Exactly solvable pieces for the spin-1/2 Heisenberg model on a 3/8-depleted body-centred cubic lattice, J = (1, 2/3, −1)

Spins 1/2 sit on an infinite body-centred cubic lattice with 3/8 of its sites removed. Its 3D cell has five sites (A, B, C1, C2, D), and B(1,0,0) is B shifted by (1,0,0) cells. Each cell's twelve bonds form three symmetry classes:
class 1, J₁ = 1: A–B, A–B(1,0,0), A–B(0,−1,0), A–B(1,−1,0) (making sheets)
class 2, J₂ = 2/3: A–C1, A–C1(−1,0,0), A–C2(0,0,−1), A–C2(−1,0,−1) (making one-dimensional strands)
class 3, J₃ = −1: C1–D, C1–D(1,0,0), C2–D, C2–D(1,0,0) (making one-dimensional strands)
H = Σ J Sᵢ·Sⱼ counts each bond once, with ħ = 1. Bound the ground-state energy per site, e.

Decimal bounds are rounded outwards (lower ones down, upper ones up). Gaps and percentages come from the printed numbers.

Let cₖ be the mean of ⟨S·S⟩ over class k. The classes have 4/5, 4/5 and 4/5 bonds per site, so e = (4/5)c₁ + (8/15)c₂ − (4/5)c₃. An operator inequality on a small piece, averaged over its symmetry copies, constrains c₁, c₂ and c₃ in any state. Minimizing e under such constraints gives a lower bound. A piece's sites are numbered as listed, and a sum of spins shares its letter with its quantum number.

Single bonds allow −3/4 ≤ c₁, c₂, c₃ ≤ 1/4, so e ≥ −6/5, with the optimum c = (−3/4, −3/4, 1/4).

Stars.
(a) On the four-arm star {A, B, B(1,0,0), B(0,−1,0), B(1,−1,0)}, K = S₂+S₃+S₄+S₅ and T = S₁+K give S₁·K = (1/2)T(T+1) − (1/2)K(K+1) − 3/8, with minimum −3/2 at (K, T) = (2, 3/2) (next −1 at (1, 1/2), then 0 at (0, 1/2)). Its four bonds of class 1 give 4c₁ ≥ −3/2, which the last optimum's −3 violates.
(b) On the eight-arm star {A, B, C1, B(1,0,0), B(0,−1,0), C1(−1,0,0), C2(0,0,−1), B(1,−1,0), C2(−1,0,−1)}, K = S₂+…+S₉ and T = S₁+K give S₁·K = (1/2)T(T+1) − (1/2)K(K+1) − 3/8, with minimum −5/2 at (K, T) = (4, 7/2) (next −2 at (3, 5/2), then −3/2 at (2, 3/2)). Its bonds 1–2, 1–4, 1–5, 1–8 (class 1) and 1–3, 1–6, 1–7, 1–9 (class 2) give 4c₁ + 4c₂ ≥ −5/2, which the last optimum's −6 violates.
By c₃ ≤ 1/4, (a) and (b), e = (4/5)(−c₃) + (1/15)(4c₁) + (2/15)(4c₁ + 4c₂) ≥ −1/5 − 1/10 − 1/3 = −19/30, now at c = (−3/8, −1/4, 1/4).

Complete multipartite pieces.
(c) On the complete bipartite graph of 2 + 3 sites {A, A(1,0,0), C1, B(1,0,0), B(1,−1,0)}, K = S₁+S₂, L = S₃+S₄+S₅ and T = K+L give K·L = (1/2)T(T+1) − (1/2)L(L+1) − (1/2)K(K+1), with minimum −5/2 at (K, L, T) = (1, 3/2, 1/2) (next −1 at (1, 1/2, 1/2) and (1, 3/2, 3/2)). Its bonds 1–4, 1–5, 2–4, 2–5 (class 1) and 1–3, 2–3 (class 2) give 4c₁ + 2c₂ ≥ −5/2, which the last optimum's −2 satisfies.
They gain nothing, as c = (−3/8, −1/4, 1/4) still satisfies all 7 inequalities kept for these pieces. The others aren't listed here.

Trial states give upper bounds.
Put B, C1, C2 and D down and A up in every cell. Then 4 of 4, 4 of 4 and 0 of 4 bonds are antiparallel, so c = (−1/4, −1/4, 1/4) and e ≤ −8/15 < −0.5333.
On each antiparallel bond, with i up and j down, now apply exp(−2iθ SˣᵢSʸⱼ), and write s = sin θ, u = cos θ. These gates commute, and a partner of spin S shortens a site's mean spin by u^(2S). Summing 2S over a site's partners gives m = 8 (A), 4 (B), 2 (C1, C2) and 0 (D). With g = uᵐ⁻¹, a gated bond's ⟨S·S⟩ is multiplied by gᵢgⱼ + s(gᵢ + gⱼ), and any other's by u^(2S) for each partner that its ends don't share:
  c₁ = −(1/4)u¹⁰ − (1/4)su³ − (1/4)su⁷
  c₂ = −(1/4)u⁸ − (1/4)su − (1/4)su⁷
  c₃ = (1/4)u²
At s = 0.17, c ≈ (−0.2949, −0.3026, 0.2428) and e ≤ −0.5915.

Each row keeps the pieces above it, except in the last column. Gaps run from the exact fractions above to the −0.5915 of the gated state, relative to its magnitude.
pieces added | inequalities kept for these pieces (the strongest for each left side) | e ≥ | gap | e ≥ from these and single bonds
single bonds | 6 | −1.2000 | 103% | −1.2000
stars | 11 | −0.6334 | 7.1% | −0.6334
complete multipartite pieces | 7 | −0.6334 | 7.1% | −0.7334
The last column also rests on:
  4c₁ + 4c₂ ≥ −3, from equal weights on the complete bipartite graph of 2 + 4 sites {A, A(1,0,0), C1, B(1,0,0), C2(0,0,−1), B(1,−1,0)}
  for complete multipartite pieces, e = (4/5)(−c₃) + (2/15)(4c₁ + 2c₂) + (1/15)(4c₁ + 4c₂) ≥ −1/5 − 1/3 − 1/5 = −11/15
Of the inequalities kept in all rows together, 14 aren't printed above, as no bound in the table needs them.

So −0.6334 ≤ e ≤ −0.5915. The gated state leaves slack 0.0072 in c₃ ≤ 1/4, 0.3204 in (a) and 0.1100 in (b). Multiplied by 4/5, 1/15 and 2/15, that is 14%, 51% and 35% of the gap of 0.0419. With e ≤ −0.5915, single bonds and the lettered inequalities force −0.375 ≤ c₁ ≤ −0.218; −0.407 ≤ c₂ ≤ −0.171; c₃ ≥ 0.197.

Varying J₂ alone also uses:
  4c₂ ≥ −3/2, from equal weights on the four-arm star {A, C1, C1(−1,0,0), C2(0,0,−1), C2(−1,0,−1)}
The bound is then a broken line:
J₂ | optimal c | e ≥
0 to 1 | (−3/8, −1/4, 1/4) | −1/2 − (1/5)J₂
1 to 2 | (−1/4, −3/8, 1/4) | −2/5 − (3/10)J₂